H₅⁴⁺ as a bow tie: a lower bound from the local energy of a combination of Slater functions

An electron moves around these fixed nuclei, with positions (x, y, z) in bohr:
  1: charge 1 at (0, 0, 0)
  2: charge 1 at (0.87, 0.4, 0)
  3: charge 1 at (0.87, −0.4, 0)
  4: charge 1 at (−0.87, 0.4, 0)
  5: charge 1 at (−0.87, −0.4, 0)
E is the ground-state energy. In atomic units, without the constant repulsion between the nuclei, H = −∇²/2 + V, where V is the sum over the nuclei of −(charge)/(distance from the nucleus). Write Δ for ∇².
A variational calculation with many Gaussians gives E ≈ −4.2599 (computed). The task is to prove a lower bound without a basis set.

Terms that are alike share a coefficient, and are written as sums:
  Σ is over all the nuclei
  Σ_A is over nucleus 1
  Σ_B is over nuclei 2, 3, 4 and 5
  Σ_K is over the pairs (2, 3) and (4, 5), 0.80 apart
  Σ_L is over the pairs (1, 2), (1, 3), (1, 4) and (1, 5), 0.96 apart
Inside a sum, a is the electron's distance from the first nucleus and b from the second. So |∇a| = 1 and Δa = 2/a, and c = ∇a·∇b is the cosine of the angle between the directions to the two nuclei. Also r² = x² + y² + z².

For a positive function P, which may have cusps but no kink across a surface, the local energy of φ = P is
  W = Hφ/φ = V − ΔP/(2P).
For any state ψ, integration by parts gives ⟨ψ|H − W|ψ⟩ = ∫|∇ψ − ψ∇φ/φ|²/2 ≥ 0, so E ≥ inf W (Barta's inequality). If P is a linear combination of fixed functions, W ≥ a given bound is one linear constraint on the coefficients for each point, so the best bound comes from linear programs, and needs no integrals. Only a few constraints are active. Adding a multiple of f to P changes W at the rate ((V − W)f − Δf/2)/P. The sum of these rates, weighted by the active constraints' Lagrange multipliers, is the rate at which the best bound starts to change, so it gives the coefficient's sign. The exception is an f that outgrows P far away, as a negative coefficient would then make P negative. Limits are for ε → 0⁺. Where W diverges, the constraint is that its leading coefficient is not negative, and the rates are those of that coefficient. The rates use the printed coefficients. Multipliers and optimized values are only computed. The multipliers add up to 1, apart from those where W diverges, and negligible ones are left out. “Proved” means that P > 0 and W ≥ the bound were verified for all configurations by interval arithmetic on boxes, with 1/r as a coordinate far away, and with each pole bounded through its coefficient. Proved bounds are rounded down, and the gaps and their percentages come from the bounds and E as printed.

Far away, W tends to −k²/2 if P falls off as exp(−kr), so the bound can only approach E if k ≤ √(−2E) ≈ 2.92. Start with equal orbitals on all the nuclei, P = Σ(exp(−2.6a)). At a nucleus, W has a pole with coefficient 2.6/P minus the charge. For one nucleus of each kind:
  nucleus 1: P ≈ 1.332, coefficient 0.952
  nucleus 2: P ≈ 1.226, coefficient 1.121
No pole is negative, and E ≥ −5.72 is proved, which leaves a gap of 1.5 to the computed E. W is lowest at (0.5, 0, 0), 0.50 from nucleus 1, which is constraint (1).

Each new term comes from a scan of simple ones, with exponents and constants sized from the variational calculation. Every candidate in turn is added, with all the coefficients roughly optimized, and is set aside if that fails or makes them very large. One of the rest is picked by how close its bound comes to the computed E, with a penalty for a long formula. The other candidates shown are sampled afterwards, favouring those that gain, but leaving out any that beat it or nearly tie. Pairs of the candidates shown are tried too, though some may be skipped. A pair is kept only if it looks clearly better than those tried that include the term picked and have no tiny coefficient. The search also tries dropping a term that it added earlier. These tries are reported only when they are adopted.

Round 1. About 80 candidates are tried for a term βf, including these:
  f = exp(−4√(2 + r²)), Δf = (16r²/(2 + r²) + 4r²/((2 + r²)√(2 + r²)) − 12/√(2 + r²)) exp(−4√(2 + r²)).
  f = Σ_K(exp(−0.52a − 2.08b) + exp(−2.08a − 0.52b)), Δf = Σ_K((−1.04/a − 4.16/b + 0.2704(17 + 8c)) exp(−0.52a − 2.08b) + (−4.16/a − 1.04/b + 0.2704(17 + 8c)) exp(−2.08a − 0.52b)).
  f = Σ_L(exp(−1.3a − 1.3b)), Δf = Σ_L((−2.6/a − 2.6/b + 3.38(1 + c)) exp(−1.3a − 1.3b)).
  f = Σ_A(exp(−2.6a)/(2 + a)), Δf = Σ_A((−5.2/(a(2 + a)) + 6.76/(2 + a) − 2/(a(2 + a)²) + 5.2/(2 + a)² + 2/(2 + a)³) exp(−2.6a)).
  f = Σ_K(exp(−1.3a − 1.3b)/(a + b)), Δf = Σ_K((−2.6/(a(a + b)) − 2.6/(b(a + b)) + 3.38(1 + c)/(a + b) − 2/(a(a + b)²) − 2/(b(a + b)²) + 5.2(1 + c)/(a + b)² + 4(1 + c)/(a + b)³) exp(−1.3a − 1.3b)).
  f = Σ_A(a² exp(−4a)), Δf = Σ_A((6 − 24a + 16a²) exp(−4a)).
With all the coefficients optimized again:
  f | rate at (1) | best β | bound
  exp(−4√(2 + r²)) | 0.0049 | 230 | −5.27
  Σ_K(exp(−0.52a − 2.08b) + exp(−2.08a − 0.52b)) | 0.56 | 0.36 | −5.65
  Σ_L(exp(−1.3a − 1.3b)) | 1.7 | 2.2 | −4.77
  Σ_A(exp(−2.6a)/(2 + a)) | 0.0085 | no gain (meaning under about 1% of what is left to gain)
  Σ_K(exp(−1.3a − 1.3b)/(a + b)) | 0.36 | 0.27 | −5.69
  Σ_A(a² exp(−4a)) | 0.11 | 3.4 | −5.41
Keep Σ_L(exp(−1.3a − 1.3b)), so that P = Σ(exp(−2.6a)) + β Σ_L(exp(−1.3a − 1.3b)).
With β = 2.2, E ≥ −4.78 is proved, which leaves a gap of 0.52.
At the optimum, the active constraints are:
  (1) (0.9, 0, 0), 0.40 from nuclei 2 and 3: multiplier 0.58
  (2) (0, 0, 0.8), 0.80 from nucleus 1: multiplier 0.42

Round 2. About 80 candidates are tried for a term γf, including these:
  f = Σ_K(exp(−1.3a − 1.3b)), Δf = Σ_K((−2.6/a − 2.6/b + 3.38(1 + c)) exp(−1.3a − 1.3b)).
  f = Σ_A(exp(−4a)), Δf = Σ_A((16 − 8/a) exp(−4a)).
  f = Σ_K(exp(−1.3a − 2.6b) + exp(−2.6a − 1.3b)), Δf = Σ_K((−2.6/a − 5.2/b + 1.69(5 + 4c)) exp(−1.3a − 2.6b) + (−5.2/a − 2.6/b + 1.69(5 + 4c)) exp(−2.6a − 1.3b)).
  f = Σ_L((a² − b²) exp(−4a)), Δf = Σ_L((−24a + 8b²/a + 16a² − 16b² + 16bc) exp(−4a)).
  f = Σ_L(a² exp(−2.6b)), Δf = Σ_L((6 − 5.2a²/b + 6.76a² − 10.4ac) exp(−2.6b)). It outgrows P far away, so γ ≥ 0.
With all the coefficients optimized again:
  f | rates at (1), (2) | weighted sum | best γ | bound
  Σ_K(exp(−1.3a − 1.3b)) | 0.79, −0.055 | 0.44 | 2.6 | −4.63
  Σ_A(exp(−4a)) | −0.093, −0.12 | −0.10 | −0.65 | −4.70
  Σ_K(exp(−1.3a − 2.6b) + exp(−2.6a − 1.3b)) | 1.5, −0.12 | 0.82 | 0.83 | −4.68
  Σ_L((a² − b²) exp(−4a)) | 0.34, 0.45 | 0.39 | 0.18 | −4.70
  Σ_L(a² exp(−2.6b)) | −0.86, −0.17 | −0.57 | no gain
Keep Σ_K(exp(−1.3a − 1.3b)), so that P = Σ(exp(−2.6a)) + β Σ_L(exp(−1.3a − 1.3b)) + γ Σ_K(exp(−1.3a − 1.3b)).
With γ = 3 and β = 18, E ≥ −4.64 is proved, which leaves a gap of 0.38.
At the optimum, the active constraints are:
  (1) (0, 0, 0.8), 0.80 from nucleus 1: multiplier 0.9
  (2) (1.1, 0.4, 0), 0.23 from nucleus 2: multiplier 0.1

Round 3. About 80 candidates are tried for a term δf, including these:
  f = Σ_A(a² exp(−2.6a)), Δf = Σ_A((6 − 15.6a + 6.76a²) exp(−2.6a)). It outgrows P far away, so δ ≥ 0.
  f = Σ_L(exp(−2.6b)/(1 + a)), Δf = Σ_L((−5.2/(b(1 + a)) + 6.76/(1 + a) − 2/(a(1 + a)²) + 5.2c/(1 + a)² + 2/(1 + a)³) exp(−2.6b)).
  f = Σ_A(a² exp(−4a)).
  f = Σ_L(exp(−2.08a − 0.52b)), Δf = Σ_L((−4.16/a − 1.04/b + 0.2704(17 + 8c)) exp(−2.08a − 0.52b)).
  f = Σ_L(exp(−2a − 2b)), Δf = Σ_L((−4/a − 4/b + 8 + 8c) exp(−2a − 2b)).
One more from the sample is left out, because its weighted sum of rates is unreliable.
With all the coefficients optimized again:
  f | rates at (1), (2) | weighted sum | best δ | bound
  Σ_A(a² exp(−2.6a)) | 0.027, −0.017 | 0.023 | 4.7 | −4.56
  Σ_L(exp(−2.6b)/(1 + a)) | −0.026, 0.14 | −0.0094 | −1.5 | −4.57
  Σ_A(a² exp(−4a)) | 0.012, −0.0054 | 0.010 | 19 | −4.47
  Σ_L(exp(−2.08a − 0.52b)) | 0.014, −0.094 | 0.0032 | 2.2 | −4.62
  Σ_L(exp(−2a − 2b)) | −0.027, −0.020 | −0.026 | −6.4 | −4.39
Keep Σ_L(exp(−2a − 2b)), so that P = Σ(exp(−2.6a)) + β Σ_L(exp(−1.3a − 1.3b)) + γ Σ_K(exp(−1.3a − 1.3b)) + δ Σ_L(exp(−2a − 2b)).
With δ = −6, γ = 3 and β = 11.3, E ≥ −4.394 is proved, which leaves a gap of 0.13.
At the optimum, the active constraints are:
  (1) (0, 0, 0.9), 0.90 from nucleus 1: multiplier 0.71
  (2) (0.64, 0.36, 0), 0.23 from nucleus 2: multiplier 0.29

Round 4. So far k = 2.6. Try other values in P = Σ(exp(−ka)) + β Σ_L(exp(−0.5ka − 0.5kb)) + γ Σ_K(exp(−0.5ka − 0.5kb)) + δ Σ_L(exp(−2a − 2b)), optimizing the coefficients for each:
  k = 2.1: −4.575
  k = 2.3: −4.447
  k = 2.5: −4.388
  k = 2.6: −4.392
  k = 2.7: −4.433
  k = 2.9: −4.697
Keep k = 2.5, so that P = Σ(exp(−2.5a)) + β Σ_L(exp(−1.25a − 1.25b)) + γ Σ_K(exp(−1.25a − 1.25b)) + δ Σ_L(exp(−2a − 2b)).
With δ = −4, γ = 2.9 and β = 10, E ≥ −4.391 is proved, which leaves a gap of 0.13.
At the optimum, the active constraints are:
  (1) (0, 0, 0.7), 0.70 from nucleus 1: multiplier 0.72
  (2) (0.7, 0.3, 0), 0.20 from nucleus 2: multiplier 0.28

Round 5. About 80 candidates are tried for a term ηf, including these:
  f = Σ_A(a² exp(−10a)), Δf = Σ_A((6 − 60a + 100a²) exp(−10a)).
  f = exp(−4√(2 + r²)).
  f = Σ_A(a² exp(−4a)).
  f = Σ_L((a + b) exp(−1.25a − 1.25b)), Δf = Σ_L((2/a − 2.5(a + b)/a + 2/b − 2.5(a + b)/b − 5(1 + c) + 3.125(1 + c)(a + b)) exp(−1.25a − 1.25b)). It outgrows P far away, so η ≥ 0.
With all the coefficients optimized again:
  f | rates at (1), (2) | weighted sum | best η | bound
  Σ_A(a² exp(−10a)) | −0.0015, −0.00088 | −0.0013 | −22 | −4.359
  exp(−4√(2 + r²)) | 0.00069, −0.00072 | 0.00030 | 210 | −4.352
  Σ_A(a² exp(−4a)) | 0.019, −0.0084 | 0.011 | 6.6 | −4.326
  Σ_L((a + b) exp(−1.25a − 1.25b)) | 0.148, −0.390 | −0.0026 | no gain
Keep Σ_A(a² exp(−4a)), so that P = Σ(exp(−2.5a)) + β Σ_L(exp(−1.25a − 1.25b)) + γ Σ_K(exp(−1.25a − 1.25b)) + δ Σ_L(exp(−2a − 2b)) + η Σ_A(a² exp(−4a)).
With η = 6.6, δ = −2.9, γ = 2.6 and β = 9, E ≥ −4.328 is proved, which leaves a gap of 0.068.
At the optimum, the active constraints are:
  (1) (0, 0.9, 0), 0.90 from nucleus 1: multiplier 0.52
  (2) (0.8, 0, 0.3), 0.50 from nuclei 2 and 3: multiplier 0.22
  (3) (0.68, 0.44, 0), 0.19 from nucleus 2: multiplier 0.15
  (4) (0, 0, 0.22), 0.22 from nucleus 1: multiplier 0.11

Round 6. About 80 candidates are tried for a term ζf, including these:
  f = Σ_L((a − b)² exp(−1.25a − 1.25b)), Δf = Σ_L((4(a − b)/a − 2.5(a − b)²/a − 4(a − b)/b − 2.5(a − b)²/b + 4(1 − c) + 3.125(1 + c)(a − b)²) exp(−1.25a − 1.25b)).
  f = z² exp(−2.5√(2 + r²))/(2 + r²), Δf = (2/(2 + r²) − 17.5z²/((2 + r²)√(2 + r²)) − 14z²/(2 + r²)² + 6.25r²z²/(2 + r²)² + 12.5r²z²/((2 + r²)²√(2 + r²)) + 8r²z²/(2 + r²)³) exp(−2.5√(2 + r²)).
  f = Σ_L(exp(−1.25a − 2.5b)), Δf = Σ_L((−2.5/a − 5/b + 1.5625(5 + 4c)) exp(−1.25a − 2.5b)).
  f = Σ_B(a exp(−2.5a)), Δf = Σ_B((2/a − 10 + 6.25a) exp(−2.5a)). It outgrows P far away, so ζ ≥ 0.
With all the coefficients optimized again:
  f | rates at (1), (2), (3), (4) | weighted sum | best ζ | bound
  Σ_L((a − b)² exp(−1.25a − 1.25b)) | −0.0616, −0.106, 0.0548, 0.448 | 0.0021 | no gain
  z² exp(−2.5√(2 + r²))/(2 + r²) | −0.0018, −0.00076, −0.0011, −0.0012 | −0.0014 | −2.5 | −4.322
  Σ_L(exp(−1.25a − 2.5b)) | −0.045, 0.0014, 0.27, −0.021 | 0.015 | 1.8 | −4.310
  Σ_B(a exp(−2.5a)) | 0.036, 0.028, −0.27, −0.13 | −0.030 | no gain
Keep Σ_L(exp(−1.25a − 2.5b)), so that P = Σ(exp(−2.5a)) + β Σ_L(exp(−1.25a − 1.25b)) + γ Σ_K(exp(−1.25a − 1.25b)) + δ Σ_L(exp(−2a − 2b)) + η Σ_A(a² exp(−4a)) + ζ Σ_L(exp(−1.25a − 2.5b)).
With ζ = 2, η = 3.7, δ = −7.4, γ = 3.32 and β = 13.8, E ≥ −4.312 is proved, which leaves a gap of 0.052.
At the optimum, the active constraints are:
  (1) (0, 0.8, 0), 0.80 from nucleus 1: multiplier 0.59
  (2) (0.7, 0, 0.1), 0.45 from nuclei 2 and 3: multiplier 0.26
  (3) (0, 0, 0.16), 0.16 from nucleus 1: multiplier 0.09
  (4) (0.95, 0.52, 0), 0.14 from nucleus 2: multiplier 0.06

Round 7. About 70 candidates are tried for a term κf, including these:
  f = x² exp(−2.5√(2 + r²))/(2 + r²), Δf = (2/(2 + r²) − 17.5x²/((2 + r²)√(2 + r²)) − 14x²/(2 + r²)² + 6.25r²x²/(2 + r²)² + 12.5r²x²/((2 + r²)²√(2 + r²)) + 8r²x²/(2 + r²)³) exp(−2.5√(2 + r²)).
  f = Σ_B(a³ exp(−2.5a)), Δf = Σ_B((12a − 20a² + 6.25a³) exp(−2.5a)). It outgrows P far away, so κ ≥ 0.
  f = Σ_K(exp(−2.5a − 1.25b) + exp(−1.25a − 2.5b)), Δf = Σ_K((−5/a − 2.5/b + 1.5625(5 + 4c)) exp(−2.5a − 1.25b) + (−2.5/a − 5/b + 1.5625(5 + 4c)) exp(−1.25a − 2.5b)).
  f = Σ_L(a exp(−2.5b)), Δf = Σ_L((2/a − 5a/b + 6.25a − 5c) exp(−2.5b)). It outgrows P far away, so κ ≥ 0.
  f = z² exp(−4√(2 + r²)), Δf = (2 + 16r²z²/(2 + r²) + 4r²z²/((2 + r²)√(2 + r²)) − 28z²/√(2 + r²)) exp(−4√(2 + r²)).
  f = Σ_L(exp(−2.5a)/(2 + b)), Δf = Σ_L((−5/(a(2 + b)) + 6.25/(2 + b) − 2/(b(2 + b)²) + 5c/(2 + b)² + 2/(2 + b)³) exp(−2.5a)).
With all the coefficients optimized again:
  f | rates at (1), (2), (3), (4) | weighted sum | best κ | bound
  x² exp(−2.5√(2 + r²))/(2 + r²) | −0.0013, 0.00072, −0.0011, −0.0014 | −0.00076 | −23 | −4.301
  Σ_B(a³ exp(−2.5a)) | 0.029, −0.12, −0.14, −0.24 | −0.041 | no gain
  Σ_K(exp(−2.5a − 1.25b) + exp(−1.25a − 2.5b)) | −0.032, 0.14, −0.068, 0.21 | 0.024 | 0.70 | −4.302
  Σ_L(a exp(−2.5b)) | −0.040, −0.19, −0.19, 1.1 | −0.024 | no gain
  z² exp(−4√(2 + r²)) | −0.00030, −0.00019, −0.00024, −0.00013 | −0.00026 | −6.3 | −4.309
  Σ_L(exp(−2.5a)/(2 + b)) | −0.022, −0.051, 0.47, −0.086 | 0.011 | 0.94 | −4.305
Keep x² exp(−2.5√(2 + r²))/(2 + r²), so that P = Σ(exp(−2.5a)) + β Σ_L(exp(−1.25a − 1.25b)) + γ Σ_K(exp(−1.25a − 1.25b)) + δ Σ_L(exp(−2a − 2b)) + η Σ_A(a² exp(−4a)) + ζ Σ_L(exp(−1.25a − 2.5b)) + κx² exp(−2.5√(2 + r²))/(2 + r²).
With κ = −20, ζ = 2, η = 3, δ = −7.8, γ = 4.07 and β = 14.4, E ≥ −4.302 is proved, which leaves a gap of 0.042.

In all, P = Σ(exp(−2.5a)) + 14.4 Σ_L(exp(−1.25a − 1.25b)) + 4.07 Σ_K(exp(−1.25a − 1.25b)) − 7.8 Σ_L(exp(−2a − 2b)) + 3 Σ_A(a² exp(−4a)) + 2 Σ_L(exp(−1.25a − 2.5b)) − 20x² exp(−2.5√(2 + r²))/(2 + r²)
gives E ≥ −4.302. The gap is 0.99% of the binding energy, −E.